A static Holstein distortion of the Kondo lattice model on the chain at n = 1

Spin-½ electrons move on an infinite one-dimensional lattice with sites A and B in each cell. Each site i also has a localized spin ½, labelled i′. Each cell's bonds, with the far end's cell offset in brackets, are A–B, B–A(1). Each site has two bonds.

  H = −Σ_bonds t T_ij + Σ_sites J_K S_i·S_i′,

with q_i = n_i − 1, T_ij = Σ_σ (c†_iσ c_jσ + h.c.) and S_i the spin at i. Here t = 1 and J_K = 4. There is n = 1 electron per site, and e is the ground-state energy per site. A static distortion adds u n_i to H on A, and subtracts it on B, at an elastic cost Ku² per site, with |u| ≤ 4. For which K does the minimum of Φ = e(u) + Ku² provably lie at u ≠ 0, and where?

Bounds on e, Φ and |u| are rounded outwards (lower ones down, upper ones up), and the limits on K down. Gaps come from the printed numbers.

Lower bounds come from Anderson's argument. In a symmetry-averaged state equivalent terms have equal means, so one cell of H − μ Σ q_i has the same mean as any cluster operator h with the same total coefficient for each type of term. That mean is at least the lowest level of h over all particle numbers. All sites are equivalent. At u ≠ 0 only the symmetries that keep the distortion count, so some types split. The coefficients are optimized on the sites A0 B0 A1, and then on A0 B0 A1 B1 A2, there with T_ij and S_i·S_j allowed on further pairs, in 2 s a point. Sites are named by position, so B1 is site B of cell 1. Upper bounds are from matrix-product states of bond dimension up to 56. The gap between the two is given relative to the energy 0.1708 that the undistorted trial state gains over uncorrelated sites, filled at random so as to minimize just the on-site terms. At u = 0 these have energy −3.0000.

At u = 0, with sites numbered from 1 as listed, the coefficients on three sites round to
  h = −2(T_12 + T_23)/2 + 0.09(S_1·S_1′ + S_3·S_3′)/2 + 7.91 S_2·S_2′.
With 0, 1, 2, … electrons the lowest levels are about 0.00, −6.25, −6.318, −6.350, −6.318, −6.25, 0.00. The proved minimum gives e ≥ −6.3500/2 = −3.1750.

At u = 2, the coefficients on three sites, at μ = −1.03, round to
  h = −2(T_12 + T_23)/2 + 4(S_1·S_1′ + S_3·S_3′)/2 + 4 S_2·S_2′ + 3.03(q_1 + q_3)/2 − 0.97 q_2.
The levels are about −2.06, −6.38, −6.621, −6.623, −4.64, −1.57, 2.06. The proved minimum gives e ≥ −6.6227/2 ≥ −3.3114. A separate certificate, not shown, has less rounded coefficients, and its own minimum over all particle numbers gives −3.3113.

The table's other lower bounds, including all those on 5 sites, come from separate certificates that are not shown. Unless stated otherwise, what follows uses the better lower bound in each row.
u | lower bound, 3 sites | lower bound, 5 sites | upper bound | gap
0 | −3.1750 | −3.1716 | −3.1708 | 0.47%
0.25 | −3.2337 | −3.1728 | – | –
0.5 | −3.2337 | −3.1761 | −3.1751 | 0.59%
1 | −3.2371 | −3.1902 | −3.1891 | 0.64%
1.5 | −3.2586 | −3.2185 | −3.2171 | 0.82%
2 | −3.3113 | −3.2705 | −3.2682 | 1.3%
2.5 | −3.4206 | −3.3692 | −3.3626 | 3.9%
3 | −3.6304 | −3.5644 | −3.5407 | 14%
4 | −4.3576 | −4.3133 | – | –

The lattice distorts if some trial state has Φ below the lower bound at u = 0:
  u = 0.5: (−3.1716 + 3.1751)/0.5² proves it for K < 0.014
  u = 1: (−3.1716 + 3.1891)/1² proves it for K < 0.017
  u = 1.5: (−3.1716 + 3.2171)/1.5² proves it for K < 0.020
  u = 2: (−3.1716 + 3.2682)/2² proves it for K < 0.024
  u = 2.5: (−3.1716 + 3.3626)/2.5² proves it for K < 0.030
  u = 3: (−3.1716 + 3.5407)/3² proves it for K < 0.041
So u ≠ 0 for every K < 0.041. The bound from three sites would reach K < 0.040. If the trial energy at u = 0 were exact, the limit would be 0.041.

A symmetry reverses u, and e is concave in u since H is linear in it. So between grid points e lies above the chords of the lower bounds. At K = 0.033 the best trial state has Φ ≤ −3.5407 + 0.033 × 3² ≤ −3.2437.
range of u | slope of the chord | Φ is at least | verdict
0 to 0.25 | −0.0048 | −3.1718 | excluded
0.25 to 0.5 | −0.0132 | −3.1708 | excluded
0.5 to 1 | −0.0282 | −3.1679 | excluded
1 to 1.5 | −0.0566 | −3.1572 | excluded
1.5 to 2 | −0.104 | −3.1445 | excluded
2 to 2.5 | −0.1974 | −3.1630 | excluded
2.5 to 3 | −0.3904 | −3.2674 | possible
3 to 4 | −0.7489 | −3.7853 | possible
Solving for the crossings, and rounding outwards, leaves 2.87 ≤ |u| ≤ 4.

At K = 0.023, u = 3 gives Φ ≤ −3.3337, which leaves 2.9 ≤ |u| ≤ 4. At K = 0.07, u = 0 gives Φ ≤ −3.1708, which leaves |u| ≤ 0.15 or 3.88 ≤ |u| ≤ 4. At K = 0.2, u = 0 gives Φ ≤ −3.1708, which leaves |u| ≤ 0.08.